Raising a lower bound with cutting planes, one fixed square at a time: 3 electrons in 4 orbitals of BS²⁺ at 2.70 Å

BS²⁺, with its nuclei 2.70 Å apart along z. We keep 3 electrons in 4 localized ROHF/cc-pVDZ orbitals of the doublet, and freeze the other 16. Filled in the mean field: 1 = s(B). Half filled: 2 = py(S). Empty: 3 = pz(S), 4 = px(B).

Let a_p and b_p remove an up and a down electron from orbital p, and E_pq = a_p†a_q + b_p†b_q. Then H = Σ h_pq E_pq + ½ Σ (pq|rs) (E_pq E_rs − δ_qr E_ps) is defined by these rounded integrals, with h_pq = h_qp and (pq|rs) = (qp|rs) = (rs|pq). Any others are set to zero. That can drop small repulsion integrals, apart from their mean field, which we add to h. With that and the rounding, this H is only a model of the active space. Energies are in millihartree.
h11 = −1795, h22 = −1420, h33 = −1425, h44 = −1493, h13 = −13
(11|11) = 492, (11|22) = 207, (11|33) = 230, (11|44) = 464, (22|22) = 514, (22|33) = 439, (22|44) = 185, (33|33) = 477, (33|44) = 204, (44|44) = 480
(13|13) = 21, (14|14) = 93, (23|23) = 27, (34|34) = 5
(11|13) = 53, (22|13) = −42, (33|13) = −44, (44|13) = 53
(12|23) = −5, (14|34) = 20

E₀ is the lowest energy of this finite-basis H for 3 electrons with total spin 1/2. ⟨H⟩ is linear in the moments γ_pq = ⟨E_pq⟩ and Γ(pq|rs) = ⟨E_pq E_rs⟩ − δ_qr γ_ps, the spin-free one- and two-electron reduced density matrices (RDMs). As H is real, we can take the state to be real, with γ_pq = γ_qp and Γ(pq|rs) = Γ(rs|pq) = Γ(qp|sr). Minimizing ⟨H⟩ over all values of the moments that meet a chosen set of necessary conditions is a semidefinite program, and gives a lower bound (the variational 2-RDM method, or bootstrap).

Our operators are the excitations E_pq, the triplet excitations M_pq = √6 b_p†a_q, the singlet pairs S_pq = b_q a_p + b_p a_q, the triplet pairs T_pq = √6 a_q a_p, the hole pairs S† and T†, and c_p = √2 a_p and c†. The square roots only clear fractions. Averaging a state over all directions of its spin leaves γ and Γ unchanged, so we always do so, for trial states too. Then γ and Γ determine the averages of our operators' products, through ⟨a_p†a_q⟩ = γ_pq/2, ⟨a_p†b_r†b_s a_q⟩ = [2Γ(pq|rs) + Γ(ps|rq)]/6 and ⟨a_p†a_r†a_s a_q⟩ = [Γ(pq|rs) − Γ(ps|rq)]/6, and the same with a and b exchanged.

The N-representability conditions that we impose are:
- Sum rules, two for the number of electrons and one for the total spin: Σ γ_pp = 3, Σ_r Γ(pq|rr) = 2γ_pq and Σ Γ(pq|qp) = 0.
- The square O†O has ⟨O†O⟩ ≥ 0 for every real combination O of the operators in a chosen basis, so that their moment matrix ⟨A†B⟩ is positive semidefinite. It has a block for each type of operator, and the constant 1 counts as type E. Complete blocks give the P (S, T), Q (S†, T†) and G (E, M) conditions.

For a cubic operator O, the three-body terms cancel in the anticommutator {O†, O} = O†O + OO†, which we take as its square. So ⟨{O†, O}⟩ ≥ 0 is one more condition on the same moments (Erdahl). Cubic operators in the basis get blocks of their own, with entries ⟨{A†, B}⟩. The blocks Ec and Ma hold the products E_pq c_r (spin 1/2) and M_pq a_r (spin 3/2), and if complete they give the T2 condition. Sc and Ta hold S_pq c_r (spin 1/2) and T_pq a_r (spin 3/2), and give T1. Not all are independent, as S_pq c_r + S_qr c_p + S_rp c_q = 0.

This H is small enough to diagonalize, so we do that first. To make a trial state, we take the main kets of the exact lowest state, and optimize and round their amplitudes. This trial state, which we don't normalize, gives an upper bound. In its kets, pq creates the singlet pair a_p†b_q† + a_q†b_p†, pp creates a_p†b_p†, and a lone p creates a_p†.
ψ = 500|11 2⟩ − 83|44 2⟩ − 8|33 2⟩ − 6|23 1⟩
Its energy is U ≈ −4119.790, and its correlation energy, counted from its first ket, is 15.8. The orbitals hold 1.95, 1.00, 0.00 and 0.05 electrons. By the gap we mean U minus the lower bound, and by a gain or loss a rise or fall of the lower bound. We also use E₀ to judge our progress and decide when to stop.

We start with every linear and quadratic operator in the basis. The bound is then −4120.516.

Instead of enlarging the basis, we now add cutting planes: single conditions ⟨{O†, O}⟩ ≥ 0, in which O has up to 5 terms with fixed coefficients. The most violated cut on a few operators is the lowest eigenvector of their moment matrix at the minimizer. We also try 1 − θ times that matrix plus θ times the trial state's, which favours an O that nearly annihilates ψ. The eigenvectors are scaled and rounded to integers.

If the square averages to −v at the minimizer and to s in ψ, then moving the minimizer a fraction v/(v + s) of the way to ψ satisfies the cut. So its gain has the ceiling gap × v/(v + s). At each step we search the cubic operators for small sets that give a violated cut, and shortlist up to ten by cheap estimates that use ψ. We make their cuts for θ = 0, 0.5, 0.8 and 0.95, and discard any that the minimizer satisfies. We try the rest by solving again, and keep the best. Those that we show or work through are picked afterwards: the winner, and a random sample that favours cuts from the same set. Choices are made before rounding, and ties or very near ties are broken arbitrarily. Gains, losses and computed bounds follow from the rounded gaps, so a very small gain or loss shows as zero. Moments, matrix entries, weights and other diagnostics are each rounded from unrounded values, so they can disagree in the last digits, or show as zero when small. Numbers are computed in floating point unless they are called proved. Proved bounds are rounded outwards, and the windows between them come from the printed numbers, as do percentages. By the minimizer we mean the optimal moments, taken near their analytic centre if they aren't unique.

Step 1, showing only what we keep:
step | gap | θ | O | ⟨{O†, O}⟩ | in ψ | ceiling | gain
1 | 0.726 | 0.95 | 39 S11c4 + 37 S13c4 + S33c4 | −56 | 0.2 | 0.72 | 0.485

The dual solution is a certificate: it writes ⟨H⟩ as the bound plus nonnegative terms, such as weighted squares. A term's slack is its value in ψ, so the slacks add up to the gap and show where the bound, or ψ, falls short. In a tight certificate, an operator's square can therefore have a large weight only if the operator nearly annihilates ψ. A certificate's split into squares isn't unique, so squares that we quote in different places can come from different splits.

Step 2. The gap is 0.241. We try 14 cuts, and show 7.
Slack in each block or other part of the certificate, leaving out any that rounds to zero: E 0.002, M 0.038, S 0.067, S† 0.029, T 0.101, cuts 0.004.
Terms with most slack, taking at most one from each block: the square of T23 + … with weight 89 has 0.10; the square of S23 − 0.03 S12 with weight 116 has 0.038; the square of M11 + 0.42 M13 + 0.32 M33 + … with weight 26 has 0.034.
The minimizer has Γ(12|21) = −0.985 (−0.973 in ψ; coefficient 0 in ⟨H⟩) and Γ(24|42) = −0.015 (−0.027 in ψ; coefficient 0 in ⟨H⟩). For A = S14c2 and B = S24c1,
⟨{A†, A}⟩ = 4 − 2γ11 − 2γ22 − 2γ44 + Γ(11|22) + 2Γ(11|44) + 2Γ(14|41) + Γ(22|44) = 0.0015
⟨{A†, B}⟩ = −2 + γ11 + γ22 + γ44 − Γ(11|44) + Γ(12|21) − Γ(14|41) − Γ(22|44) − Γ(24|42) = −0.0238, ⟨{B†, B}⟩ = 4 − 2γ11 − 2γ22 − 2γ44 + Γ(11|22) + Γ(11|44) + 2Γ(22|44) + 2Γ(24|42) = 0.023
In ψ, these entries are 0.00078; −0.0004, 0.0008.
θ | O | ⟨{O†, O}⟩ | in ψ | ceiling | gain
0 | 2A + B | −0.066 | 0.0023 | 0.233 | 0.004
0.95 | 3A + 2B | −0.18 | 0.005 | 0.234 | 0.004
0.95 | 2 E12c1 + E11c2 | −0.10 | 0.002 | 0.236 | 0.005
0.5 | 40 M11a3 + M21a2 | −3.0 | 1.5 | 0.161 | 0.017
0.5 | 40 M31a4 − M13a4 + M22a4 | −4.3 | 1.7 | 0.173 | 0.045
0.95 | 10 M31a4 + M41a3 | −0.082 | 0.043 | 0.158 | 0.008
0 | 2 S12c4 − S14c2 | −0.18 | 0.005 | 0.234 | 0.004
We keep the square of 40 M31a4 − M13a4 + M22a4. To see why M31a4 and M13a4 go together, note that (M31a4)†|33 2⟩ = −(M13a4)†|11 2⟩. These kets have amplitudes −8 and 500 in ψ, so they cancel in the adjoint of M31a4 − 0.016 M13a4. Its square averages to 0.00042 in ψ, against 0.0019 for M31a4 alone.

Step 3. The gap is 0.196. We try 13 cuts, and show 3.
The minimizer has Γ(11|33) = 0.0032 (0.0003 in ψ) and Γ(12|23) = 0.029 (0.012 in ψ; coefficient −10 in ⟨H⟩, counting every term with this moment). For A = M11a3 and B = M21a2,
⟨{A†, A}⟩ = 3γ11 − 3Γ(11|11) − Γ(11|33) − 2Γ(13|31) = 0.0001
⟨{A†, B}⟩ = −2Γ(12|23) − Γ(13|22) = −0.057, ⟨{B†, B}⟩ = 3γ22 − Γ(11|22) − 2Γ(12|21) − 3Γ(22|22) = 3.01
In ψ, these entries are 0.00084; −0.036, 3.
θ | O | ⟨{O†, O}⟩ | in ψ | ceiling | gain
0 | 40A + B | −1.4 | 1.5 | 0.095 | 0.004
0.5 | 40 M11a3 + 7 M31a3 + M21a2 | −1.9 | 1.5 | 0.110 | 0.007
0 | 2 S34c1 − S14c3 | −0.015 | 0.0020 | 0.173 | 0.011
We keep the square of 2 S34c1 − S14c3. Since S14c3 takes an electron from the nearly empty pz(S), and its adjoint puts an electron into the nearly full s(B), both nearly annihilate ψ, and its square averages to only 0.0003 there.

Step 4. The gap is 0.185. We try 16 cuts, and show 6.
The minimizer has γ33 = 0.0024 (0.0008 in ψ). For A = S11c3 and B = S44c3,
⟨{A†, A}⟩ = 8 − 8γ11 − 4γ33 + 4Γ(11|11) + 4Γ(11|33) = 0.2081
⟨{A†, B}⟩ = 4Γ(14|14) = −1.283, ⟨{B†, B}⟩ = 8 − 4γ33 − 8γ44 + 4Γ(33|44) + 4Γ(44|44) = 7.785
In ψ, these entries are 0.21442; −1.2917, 7.782.
θ | O | ⟨{O†, O}⟩ | in ψ | ceiling | gain
0 | 6A + B | −0.12 | 0.001 | 0.183 | 0.007
0.95 | 27 E44c1 − 20 E11c1 + 18 E22c1 − 12 E14c4 − 10 E33c1 | −6.1 | 0.11 | 0.182 | 0.018
0.8 | 27 E44c1 − 21 E11c1 + 19 E22c1 − 12 E14c4 | −4.1 | 0.35 | 0.170 | 0.014
0 | 2 E12c1 + E11c2 | −0.088 | 0.0017 | 0.181 | 0.004
0 | 2 S12c4 − S14c2 | −0.18 | 0.005 | 0.180 | 0.004
0.5 | 2 S14c2 + S24c1 | −0.066 | 0.0023 | 0.179 | 0.004
We keep the square of 27 E44c1 − 20 E11c1 + 18 E22c1 − 12 E14c4 − 10 E33c1. Note that (E44c1)†|44 2⟩ = −2 (E14c4)†|11 2⟩. These kets have amplitudes −83 and 500 in ψ, so they cancel in the adjoint of E44c1 − 0.33 E14c4. Its square averages to 0.0059 in ψ, against 0.21 for E44c1 alone.

Step 5. The gap is 0.167. We try 11 cuts, and show 5.
Terms with most slack: the square of T23 + … with weight 69 has 0.067; the square of M31a4 + … with weight 32 has 0.033.
The minimizer has Γ(12|21) = −0.986 (−0.973 in ψ; coefficient 0 in ⟨H⟩). For A = E12c1 and B = E11c2,
⟨{A†, A}⟩ = 2γ11 − Γ(11|11) + Γ(11|22) + 2Γ(12|21) = 1.919
⟨{A†, B}⟩ = −γ11 − Γ(11|11) = −3.893, ⟨{B†, B}⟩ = 2γ11 + 2Γ(11|11) = 7.79
In ψ, these entries are 1.946; −3.891, 7.782.
θ | O | ⟨{O†, O}⟩ | in ψ | ceiling | gain
0 | 2A + B | −0.11 | 0.002 | 0.164 | 0.009
0.5 | 35 E22c4 + 24 E33c4 − 18 E11c4 + 9 E43c3 + 6 E41c1 | −1.9 | 1.0 | 0.109 | 0.016
0.5 | 40 M31a4 + 7 M33a4 − M13a4 + M22a4 | −0.19 | 1.5 | 0.019 | 0.002
0.95 | 2 S12c4 − S14c2 | −0.22 | 0.005 | 0.163 | 0.009
0.95 | 9 S44c1 − S33c1 | −0.13 | 0.095 | 0.096 | 0.013
We keep the square of 35 E22c4 + 24 E33c4 − 18 E11c4 + 9 E43c3 + 6 E41c1. Note that (E22c4)†|11 2⟩ = 0.5 (E11c4)†|11 2⟩. So this ket of ψ is annihilated by the adjoint of E22c4 − 0.5 E11c4. Its square averages to 0.054 in ψ, against 2.0 for E22c4 alone.

Step 6. The gap is 0.151. We try 11 cuts, and show 5.
The minimizer has Γ(24|42) = −0.023 (−0.027 in ψ; coefficient 0 in ⟨H⟩). For A = S12c4 and B = S14c2,
⟨{A†, A}⟩ = 4 − 2γ11 − 2γ22 − 2γ44 + 2Γ(11|22) + Γ(11|44) + 2Γ(12|21) + Γ(22|44) = −0.0061
⟨{A†, B}⟩ = −2 + γ11 + γ22 + γ44 − Γ(11|22) − Γ(11|44) − Γ(12|21) − Γ(14|41) + Γ(24|42) = 0.0064, ⟨{B†, B}⟩ = 4 − 2γ11 − 2γ22 − 2γ44 + Γ(11|22) + 2Γ(11|44) + 2Γ(14|41) + Γ(22|44) = 0.001
In ψ, these entries are 0.000778; −0.000389, 0.00078.
θ | O | ⟨{O†, O}⟩ | in ψ | ceiling | gain
0 | 2A − B | −0.049 | 0.0054 | 0.136 | 0.001
0.95 | A | −0.0061 | 0.00078 | 0.134 | 0.001
0 | 40 E13c1 + 20 E11c3 + 7 E44c1 − 2 E14c4 | −0.63 | 1.6 | 0.043 | 0.005
0.5 | 2 E13c1 + E11c3 | −0.0018 | 0.0017 | 0.078 | 0.004
0.5 | 40 M11a3 + M21a2 | −0.61 | 1.5 | 0.044 | 0.004
We keep the square of 40 E13c1 + 20 E11c3 + 7 E44c1 − 2 E14c4. Note that (E13c1)†|11 2⟩ = −0.5 (E11c3)†|11 2⟩. So this ket of ψ is annihilated by the adjoint of E13c1 + 0.5 E11c3. Its square averages to less than 0.001 in ψ, against 1.9 for E13c1 alone.

Step 7. The gap is 0.146. We try 9 cuts, and show 5.
The minimizer has Γ(12|23) = 0.027 (0.012 in ψ; coefficient −10 in ⟨H⟩). For A = S12c4 and B = S23c4,
⟨{A†, A}⟩ = 4 − 2γ11 − 2γ22 − 2γ44 + 2Γ(11|22) + Γ(11|44) + 2Γ(12|21) + Γ(22|44) = −0.00692
⟨{A†, B}⟩ = −2γ13 + 2Γ(12|23) + 2Γ(13|22) + Γ(13|44) = 0.055, ⟨{B†, B}⟩ = 4 − 2γ22 − 2γ33 − 2γ44 + 2Γ(22|33) + Γ(22|44) + 2Γ(23|32) + Γ(33|44) = 1.95
In ψ, these entries are 0.000778; 0.0241, 1.946.
θ | O | ⟨{O†, O}⟩ | in ψ | ceiling | gain
0 | 23A − B | −4.2 | 1.2 | 0.114 | 0.001
0.5 | 32A − B | −8.7 | 1.2 | 0.128 | 0.001
0.8 | 40A − B | −14 | 1.3 | 0.134 | 0.001
0 | 24 E13c1 + 18 E44c1 + 12 E11c3 − 6 E14c4 − E11c1 | −0.37 | 0.25 | 0.087 | 0.008
0 | 40 M11a3 + M21a2 | −1.1 | 1.5 | 0.062 | 0.002
We keep the square of 24 E13c1 + 18 E44c1 + 12 E11c3 − 6 E14c4 − E11c1.

Step 8. The gap is 0.138. We try 5 cuts.
The minimizer has Γ(11|33) = 0.0018 (0.0003 in ψ) and Γ(12|23) = 0.031 (0.012 in ψ; coefficient −10 in ⟨H⟩). For A = E34c1, B = E43c1 and C = E24c2,
⟨{A†, A}⟩ = 2γ33 − Γ(11|33) + Γ(11|44) + 2Γ(34|43) = 0.00095
⟨{A†, B}⟩ = 2Γ(34|34) = 0.01075, ⟨{B†, B}⟩ = 2γ44 + Γ(11|33) − Γ(11|44) + 2Γ(34|43) = 0.105
⟨{A†, C}⟩ = −Γ(12|23) = −0.0314, ⟨{B†, C}⟩ = 0, ⟨{C†, C}⟩ = 2γ22 − Γ(22|22) + Γ(22|44) + 2Γ(24|42) = 2.00
In ψ, these entries are 0.00128; 0.01033, 0.107; −0.012, 0, 2.
θ | O | ⟨{O†, O}⟩ | in ψ | ceiling | gain
0 | 40A − 4B + C | −0.75 | 1.5 | 0.046 | 0.001
0.5 | 10A − B | −0.015 | 0.028 | 0.048 | 0.000
0 | 31 E44c1 − 13 E11c1 − 12 E14c4 + 11 E22c1 − 5 E33c1 | −0.37 | 0.092 | 0.111 | 0.004
0 | 2 E42c4 + E44c2 | −0.0050 | 0 | 0.138 | 0.000
0 | 40 M31a4 + 4 M41a3 + M22a4 | −0.68 | 0.84 | 0.062 | 0.008
We keep the square of 40 M31a4 + 4 M41a3 + M22a4. Since M41a3 takes an electron from the nearly empty pz(S), and its adjoint takes an electron from the nearly empty px(B), both nearly annihilate ψ, and its square averages to only 0.16 there.

Step 9. The gap is 0.130. We try 14 cuts, and show 7.
Slack by part: E 0.001, M 0.012, S 0.019, T 0.040, cuts 0.058.
The minimizer has Γ(44|44) = 0.0518 (0.0536 in ψ). For A = S44c1 and B = S33c1,
⟨{A†, A}⟩ = 8 − 4γ11 − 8γ44 + 4Γ(11|44) + 4Γ(44|44) = 0.002356
⟨{A†, B}⟩ = 4Γ(34|34) = 0.02644, ⟨{B†, B}⟩ = 8 − 4γ11 − 8γ33 + 4Γ(11|33) + 4Γ(33|33) = 0.2053
In ψ, these entries are 0.003113; 0.020667, 0.2144.
θ | O | ⟨{O†, O}⟩ | in ψ | ceiling | gain
0 | 7A − B | −0.049 | 0.078 | 0.050 | 0.001
0.5 | 8A − B | −0.067 | 0.083 | 0.058 | 0.001
0.8 | 9A − B | −0.080 | 0.095 | 0.059 | 0.001
0 | 40 E34c1 − 36 E14c1 − 18 E11c4 − 5 E43c1 + E24c2 | −1.2 | 1.9 | 0.050 | 0.004
0 | 40 M11a3 + 9 M43a4 + M21a2 | −1.1 | 1.5 | 0.055 | 0.000
0 | 4 S14c3 − 3 S13c4 − S11c4 | −0.016 | 0.020 | 0.058 | 0.003
0.8 | 40 S12c4 − 9 S14c2 − S23c4 | −3.9 | 1.4 | 0.096 | 0.000
We keep the square of 40 E34c1 − 36 E14c1 − 18 E11c4 − 5 E43c1 + E24c2. Note that (E14c1)†|11 2⟩ = −0.5 (E11c4)†|11 2⟩. So this ket of ψ is annihilated by the adjoint of E14c1 + 0.5 E11c4. Its square averages to less than 0.001 in ψ, against 1.9 for E14c1 alone.

Step 10. The gap is 0.126. We try 9 cuts, and show 5.
The minimizer has γ33 = 0.0017 (0.0008 in ψ) and Γ(13|31) = −0.0010 (−0.0001 in ψ; coefficient 21 in ⟨H⟩). For A = S13c4 and B = S14c3,
⟨{A†, A}⟩ = 4 − 2γ11 − 2γ33 − 2γ44 + 2Γ(11|33) + Γ(11|44) + 2Γ(13|31) + Γ(33|44) = −0.00036
⟨{A†, B}⟩ = −2 + γ11 + γ33 + γ44 − Γ(11|33) − Γ(11|44) − Γ(13|31) − Γ(14|41) + Γ(34|43) = 0.00026, ⟨{B†, B}⟩ = 4 − 2γ11 − 2γ33 − 2γ44 + Γ(11|33) + 2Γ(11|44) + 2Γ(14|41) + Γ(33|44) = −0.0001
In ψ, these entries are 0.00028; −0.00014, 0.00028.
θ | O | ⟨{O†, O}⟩ | in ψ | ceiling | gain
0 | A − B | −0.0010 | 0.00084 | 0.068 | 0.004
0.5 | 2A − B | −0.0026 | 0.0020 | 0.071 | 0.003
0 | 2 E13c1 + E11c3 | −0.0012 | 0.0017 | 0.052 | 0.001
0.5 | 40 E31c4 + E13c4 | −0.13 | 1.0 | 0.014 | 0.000
0.95 | 9 S44c1 − S33c1 | −0.037 | 0.095 | 0.035 | 0.001
We keep the square of S13c4 − S14c3.

Step 11. The gap is 0.122. We try 10 cuts, and show 6.
Terms with most slack: the square of E22c4 + 0.69 E33c4 − 0.51 E11c4 + 0.26 E43c3 + … with weight 31 has 0.026; the square of T23 + … with weight 25 has 0.025.
The minimizer has Γ(12|23) = 0.029 (0.012 in ψ; coefficient −10 in ⟨H⟩). For A = S12c4, B = S14c2 and C = S23c4,
⟨{A†, A}⟩ = 4 − 2γ11 − 2γ22 − 2γ44 + 2Γ(11|22) + Γ(11|44) + 2Γ(12|21) + Γ(22|44) = 0.00016
⟨{A†, B}⟩ = −2 + γ11 + γ22 + γ44 − Γ(11|22) − Γ(11|44) − Γ(12|21) − Γ(14|41) + Γ(24|42) = 0.00053, ⟨{B†, B}⟩ = 4 − 2γ11 − 2γ22 − 2γ44 + Γ(11|22) + 2Γ(11|44) + 2Γ(14|41) + Γ(22|44) = 0.0007
⟨{A†, C}⟩ = −2γ13 + 2Γ(12|23) + 2Γ(13|22) + Γ(13|44) = 0.059, ⟨{B†, C}⟩ = γ13 − Γ(12|23) − Γ(13|22) − Γ(13|44) − Γ(14|43) = −0.029, ⟨{C†, C}⟩ = 4 − 2γ22 − 2γ33 − 2γ44 + 2Γ(22|33) + Γ(22|44) + 2Γ(23|32) + Γ(33|44) = 1.95
In ψ, these entries are 0.00078; −0.0004, 0.0008; 0.024, −0.012, 1.95.
θ | O | ⟨{O†, O}⟩ | in ψ | ceiling | gain
0 | 21A − 11B − C | −1.3 | 1.3 | 0.061 | 0.000
0.5 | 30A − 13B − C | −2.5 | 1.3 | 0.080 | 0.000
0.8 | 40A − 4B − C | −2.9 | 1.3 | 0.084 | 0.000
0.5 | 30 E44c1 − 15 E11c1 + 13 E22c1 − 12 E14c4 − 6 E33c1 | −0.27 | 0.10 | 0.089 | 0.002
0 | 40 M31a4 − 10 M11a4 + 7 M33a4 + 5 M41a3 + M22a4 | −0.37 | 0.93 | 0.035 | 0.000
0.5 | 40 M31a4 + 6 M33a4 + 4 M41a3 + M22a4 | −0.17 | 0.85 | 0.020 | 0.001
We keep the square of 30 E44c1 − 15 E11c1 + 13 E22c1 − 12 E14c4 − 6 E33c1.

Step 12. The gap is 0.120. We try 9 cuts, and show 5.
The minimizer has Γ(12|23) = 0.029 (0.012 in ψ; coefficient −10 in ⟨H⟩). For A = S12c4, B = S14c2 and C = S23c4,
⟨{A†, A}⟩ = 4 − 2γ11 − 2γ22 − 2γ44 + 2Γ(11|22) + Γ(11|44) + 2Γ(12|21) + Γ(22|44) = −0.0001
⟨{A†, B}⟩ = −2 + γ11 + γ22 + γ44 − Γ(11|22) − Γ(11|44) − Γ(12|21) − Γ(14|41) + Γ(24|42) = 0.0010, ⟨{B†, B}⟩ = 4 − 2γ11 − 2γ22 − 2γ44 + Γ(11|22) + 2Γ(11|44) + 2Γ(14|41) + Γ(22|44) = 0.001
⟨{A†, C}⟩ = −2γ13 + 2Γ(12|23) + 2Γ(13|22) + Γ(13|44) = 0.059, ⟨{B†, C}⟩ = γ13 − Γ(12|23) − Γ(13|22) − Γ(13|44) − Γ(14|43) = −0.029, ⟨{C†, C}⟩ = 4 − 2γ22 − 2γ33 − 2γ44 + 2Γ(22|33) + Γ(22|44) + 2Γ(23|32) + Γ(33|44) = 1.95
In ψ, these entries are 0.0008; −0.0004, 0.0008; 0.024, −0.012, 1.95.
θ | O | ⟨{O†, O}⟩ | in ψ | ceiling | gain
0 | 20A − 12B − C | −1.5 | 1.3 | 0.064 | 0.000
0.5 | 29A − 15B − C | −3.1 | 1.4 | 0.083 | 0.000
0.8 | 40A − 9B − C | −4.1 | 1.4 | 0.089 | 0.000
0 | 40 M31a4 − 8 M11a4 + 7 M33a4 + 4 M41a3 + M22a4 | −0.32 | 0.89 | 0.032 | 0.001
0.8 | 40 M31a4 + 5 M33a4 + 4 M41a3 + M22a4 | −0.19 | 0.84 | 0.022 | 0.002
We keep the square of 40 M31a4 + 5 M33a4 + 4 M41a3 + M22a4.

Step 13, showing only what we keep:
step | gap | θ | O | ⟨{O†, O}⟩ | in ψ | ceiling | gain
13 | 0.118 | 0.8 | 40 S11c4 + 40 S13c4 − 6 S34c1 + S33c4 | −0.27 | 0.089 | 0.089 | 0.003

With 13 cuts, the bound is −4119.905 and the gap is 0.115. We stop here, because our limited search finds no candidate that gains much, though a wider one might. These are the cuts' weights in the final certificate, and what each is now worth:
step | gain when added | weight now | loss if removed now
1 | 0.485 | 0 | 0.000
2 | 0.045 | 0 | 0.000
3 | 0.011 | 0 | 0.000
4 | 0.018 | 0 | 0.000
5 | 0.016 | 0.026 | 0.043
6 | 0.005 | 0 | 0.000
7 | 0.008 | 0 | 0.000
8 | 0.008 | 0 | 0.000
9 | 0.004 | 0.0088 | 0.007
10 | 0.004 | 8.3 | 0.007
11 | 0.002 | 0.010 | 0.002
12 | 0.002 | 0.021 | 0.004
13 | 0.003 | 0.014 | 0.003
Putting the cuts' terms into the basis instead (26 more operators), so that the solver can choose the coefficients, leaves a gap of 0.092.

Completing every cubic block would leave a gap of 0.051.

The sum-of-squares certificate for the conditions that we chose, rounded to rational numbers and verified in exact arithmetic, proves E₀ ≥ −4119.906.

With the trial state, we have proved −4119.906 ≤ E₀ ≤ −4119.790, a window of 0.116, or 0.73% of ψ's correlation energy. Our earlier diagonalization gave E₀ ≈ −4119.802, so the lower bound is off by 0.104 and the upper by 0.012.